The magnetization curve of the spin-½ Heisenberg chain of corner-sharing hexagons

Each cell n ∈ ℤ has spins aₙ, bₙ, cₙ, dₙ and fₙ of length ½ (ħ = 1), and

H = H₀ − h Sᶻ_total, with H₀ = Σₙ [aₙ·bₙ + aₙ·cₙ + dₙ·aₙ₊₁ + fₙ·aₙ₊₁ + bₙ·dₙ + cₙ·fₙ].

Bound M, the ground state's Sᶻ per cell, for h ≥ 0.

Bounds on energies, M and h are rounded outwards (lower ones down, upper ones up). Widths come from the printed bounds.

Let e(h) be the ground-state energy per cell. At h = 2.5, the translates of

K = 0.8 a₁·b₁ + 0.2 a₂·b₂ + a₁·c₁ + d₁·a₂ + f₁·a₂ + b₁·d₁ + c₁·f₁ − 1.1 aᶻ₁ − 1.4 aᶻ₂ − 2.2 bᶻ₁ − 0.3 bᶻ₂ − 2.5 cᶻ₁ − 2.5 dᶻ₁ − 2.5 fᶻ₁

add up to H. The lowest sectors of K begin at −4.526 for total Sᶻ = ½ (35 states), −4.914 for 3/2 (21), −4.9182 for 5/2 (7) and −4.75 for 7/2 (1). So e(2.5) ≥ −4.919.

Below, L ≤ e comes in the same way from clusters of up to ten spins, with the best added operator that cancels between translates. These are separate certificates, which are not printed, and L(2.5) = −4.9016 improves on the bound from K. A matrix-product state with ⟨H₀⟩ ≤ ε and magnetization m (both rounded safely) gives e ≤ U = ε − hm, rounded up. Reversing all spins shows that M ≥ 0 for h > 0. A ground state at h is a trial state at h′, so (h′ − h)M ≤ U(h) − L(h′), and the best h′ on each side gives the last column. A cluster certificate proves M = 2.5 for h > 2.781.

h | ε | m | U | L | proved M
0 | −2.3999 | 0 | −2.3999 | −2.487 | within ±0.23
0.25 | −2.3881 | 0.0895 | −2.4104 | −2.488 | 0 to 0.34
0.5 | −2.3365 | 0.2236 | −2.4483 | −2.511 | 0 to 0.52
0.75 | −2.1779 | 0.4716 | −2.5316 | −2.578 | 0.08 to 0.79
1 | −1.7726 | 0.9233 | −2.6959 | −2.729 | 0.47 to 1.37
1.25 | −1.1427 | 1.5 | −3.0177 | −3.036 | 1.15 to 1.51
1.5 | −1.1427 | 1.5 | −3.3927 | −3.405 | 1.426 to 1.509
1.75 | −1.1427 | 1.5 | −3.7677 | −3.7768 | 1.463 to 1.512
2 | −1.1427 | 1.5 | −4.1427 | −4.1514 | 1.475 to 1.518
2.25 | −1.1427 | 1.5 | −4.5177 | −4.5264 | 1.483 to 1.536
2.5 | −0.8088 | 1.6341 | −4.894 | −4.9016 | 1.48 to 1.99
2.75 | 0.8369 | 2.2606 | −5.3797 | −5.391 | 1.91 to 2.49
3 | 1.5 | 2.5 | −6 | −6 | 2.5

The trial energy −1.1427 − 1.5h exceeds L(1.25) by at most 0.0183 and L(2.5) by at most 0.0089, so 1.5 − 0.0183/(h − 1.25) ≤ M ≤ 1.5 + 0.0089/(2.5 − h) in between. For 1.5 ≤ h ≤ 2, this keeps M within 1.426 to 1.518, where 3/2 is 3/5 of saturation. The trial state at h = 1.25 has, averaged over n, ⟨aᶻₙ⟩ = −0.197, ⟨bᶻₙ⟩ = 0.424, ⟨cᶻₙ⟩ = 0.424, ⟨dᶻₙ⟩ = 0.424, ⟨fᶻₙ⟩ = 0.424, ⟨aₙ·bₙ⟩ = −0.357, ⟨aₙ·cₙ⟩ = −0.357, ⟨dₙ·aₙ₊₁⟩ = −0.357, ⟨fₙ·aₙ₊₁⟩ = −0.357, ⟨bₙ·dₙ⟩ = 0.143 and ⟨cₙ·fₙ⟩ = 0.143.

At h = 1.75, the rows 1.25 and 2.5 give (−3.036 + 3.7677)/0.5 ≤ M ≤ (−3.7677 + 4.9016)/0.75. That interval depends on the cluster (a run of sites in the order a₁, b₁, c₁, d₁, f₁, a₂, …) as follows.

best of up to three clusters of each length, by the sum of both L | L(1.25) | L(2.5) | M(1.75) | width, as a part of saturation | time
a₁…a₂ | −3.363 | −4.926 | 0.80 to 1.55 | 30% | 0.1 s
b₁…c₂ | −3.065 | −4.99 | 1.40 to 1.63 | 9.2% | 0.2 s
a₁…c₂ | −3.064 | −4.909 | 1.40 to 1.53 | 5.2% | 0.4 s
a₁…d₂ | −3.043 | −4.909 | 1.449 to 1.522 | 2.9% | 2 s
first table (up to 10 spins) | −3.036 | −4.9016 | 1.463 to 1.512 | 2.0% | 6 s

The rounded table can't prove an exactly flat plateau, but it limits how wide one can be. A state of magnetization M has ⟨H₀⟩ ≥ L + hM for every row of the first table. To be a ground state it must lie at or below every trial energy, which is possible only between the fields listed here for chosen values of M.

M | ⟨H₀⟩ ≥ | lowest h | highest h
1/2 | −2.203 | (−2.203 + 2.3365)/(0.5 − 0.2236) ≥ 0.48 | (−1.7726 + 2.203)/(0.9233 − 0.5) ≤ 1.02
3/2 | −1.1514 | (−1.1514 + 1.7726)/(1.5 − 0.9233) ≥ 1.07 | (−0.8088 + 1.1514)/(1.6341 − 1.5) ≤ 2.56